Certified bond orders and charges of an eight-site piece of the triangular lattice in the Hubbard model

The sites, with one orbital each, lie on a triangular grid:

 1   2   3
   4       5
 6   7   8

The 10 nearest-neighbour bonds are 1–2–3, 6–7–8, 1–4, 2–4, 3–5, 4–6, 4–7 and 5–8. The Hamiltonian is H = −Σ tᵢⱼhᵢⱼ + U Σ nᵢ↑nᵢ↓, where hᵢⱼ = Σσ (c†ᵢσ cⱼσ + h.c.) hops along a bond. The hopping tᵢⱼ is 0.5 on 1–2 and 6–7, and 1 on the other bonds, with U = 1.

Consider the lowest state of this finite lattice model with 10 electrons and total spin S = Sᶻ = 0, or the equal mixture if there are several. We bound its expectation values of 12 local operators X, such as h₂₃, n₁, n₄↑n₄↓ and S₂·S₃. A bond's order is ⟨hᵢⱼ⟩/2.

Bounds are rounded outwards (lower ones down, upper ones up). Ratios and percentages come from the printed numbers.

The one-electron levels are −2.462, −1.414, −1.118, 0, 0.392, 1.118, 1.414 and 2.070, so 10 free electrons close a shell below a gap of 0.726. Site by site, the frontier orbitals are (0.43, −0.44, −0.09, 0.05, 0.48, 0.43, −0.44, −0.09) at 0.392 and (0.22, −0.50, 0.45, 0, 0, −0.22, 0.50, −0.45) at 1.118. A Lanczos vector of spin 0 over 3136 determinants shows that the lowest singlet has ⟨H⟩ ≤ −6.1232, against −6.0044 for the best determinant found, a correlation energy of 0.1188. So that singlet's ⟨X⟩ lies between the least and greatest values over all moments that obey its ceiling on ⟨H⟩, make ⟨A†B⟩ a positive semidefinite matrix, and have ⟨A†Z⟩ = 0 for Z = Σnᵢ − 10 and the total Sᶻ and S⁺. They are also invariant under spin rotations and the symmetry (1↔6, 2↔7, 3↔8). A and B run over 1, cᵢσ, nᵢ, nᵢ↑nᵢ↓, cᵢ↑cᵢ↓ and the spins Sᵢ and the families below, together with adjoints, spin-rotated images and i ↔ j.

level | added | moments | ⟨H⟩ ≥ | room under the ceiling | room/correlation energy | seconds for all X
1 | nᵢ↓cᵢ↑ on the 8 sites | 164 | −6.2429 | 0.1197 | 101% | 1.6
2 | Sᶻᵢcⱼ↑ + S⁻ᵢcⱼ↓ on the 10 bonds; Sᶻᵢcₖ↑ + S⁻ᵢcₖ↓ on the 11 pairs i, k two bonds apart | 739 | −6.1435 | 0.0203 | 17% | 17
3 | nᵢcⱼ↑ on the 10 bonds; c†ᵢσ cⱼσ′ and cᵢσ cⱼσ′ on the 10 bonds; c†ⱼ↓cᵢ↑cᵢ↓ on the 10 bonds | 1836 | −6.1308 | 0.0076 | 6.4% | 120
4 | stationarity conditions, ⟨[H, A†B]⟩ = 0, true of any eigenstate, for A and B of the form cᵢ↑ or nᵢ↓cᵢ↑ | 1836 | −6.1304 | 0.0072 | 6.1% | 110

Each end of each interval on ⟨X⟩ has its own verified certificate.

X | free electrons | level 1 | level 2 | level 3 | level 4 | symmetry-averaged trial state
h₁₂ | 0.193 | [−0.06, 0.62] | [0.12, 0.40] | [0.179, 0.345] | [0.247, 0.281] | 0.261
h₁₄ | 1.119 | [0.86, 1.33] | [1.053, 1.239] | [1.0962, 1.2097] | [1.1433, 1.1690] | 1.1595
h₂₃ | 1.439 | [1.01, 1.59] | [1.26, 1.49] | [1.315, 1.451] | [1.361, 1.404] | 1.390
h₂₄ | 0.826 | [0.44, 1.05] | [0.63, 0.90] | [0.6872, 0.8439] | [0.7525, 0.7766] | 0.7649
h₃₅ | 1.121 | [0.83, 1.30] | [0.988, 1.185] | [1.026, 1.149] | [1.073, 1.105] | 1.089
h₂₃ − h₁₂ | 1.246 | [0.55, 1.52] | [0.92, 1.31] | [1.003, 1.240] | [1.087, 1.150] | 1.129
n₁ | 1.574 | [1.23, 1.67] | [1.383, 1.562] | [1.4189, 1.5283] | [1.4618, 1.4853] | 1.4764
n₄ | 0.887 | [0.74, 1.23] | [0.873, 1.067] | [0.9093, 1.0277] | [0.9624, 0.9753] | 0.9665
n₁↑n₁↓ | 0.619 | [0.28, 0.68] | [0.434, 0.590] | [0.4671, 0.5615] | [0.5020, 0.5276] | 0.5183
n₄↑n₄↓ | 0.197 | [0.09, 0.37] | [0.161, 0.268] | [0.1817, 0.2470] | [0.2094, 0.2196] | 0.2132
S₁·S₂ | −0.004 | [−0.51, 0.51] | [−0.028, 0.039] | [−0.0113, 0.0230] | [−0.0088, 0.0213] | 0.0065
S₂·S₃ | −0.194 | [−0.53, 0.53] | [−0.273, −0.175] | [−0.2518, −0.1959] | [−0.2334, −0.2127] | −0.2245

Level 1 proves that ⟨h₂₃⟩ > ⟨h₁₂⟩. Level 3 proves that the interaction lowers ⟨S₂·S₃⟩. Level 4 proves that the interaction raises ⟨n₄↑n₄↓⟩. Subtracting level 4's intervals of h₂₃ and h₁₂ would give [1.080, 1.157], 1.22 times as wide as bounding the difference itself. Stationarity narrows the intervals by 12% for S₁·S₂ up to 89% for n₄.

A worse trial state raises the ceiling. At level 3 the interval for h₁₂ then grows like this:

ceiling raised by | room | interval | width/√room
0 | 0.0076 | [0.179, 0.345] | 1.9
0.008 | 0.0156 | [0.141, 0.380] | 1.9
0.02 | 0.0276 | [0.100, 0.417] | 1.9
0.1 | 0.1076 | [−0.071, 0.561] | 1.9

From the first row to the third, the width goes as the room to the power 0.50, near the ½ expected if the least energy at fixed ⟨X⟩ is quadratic in ⟨X⟩.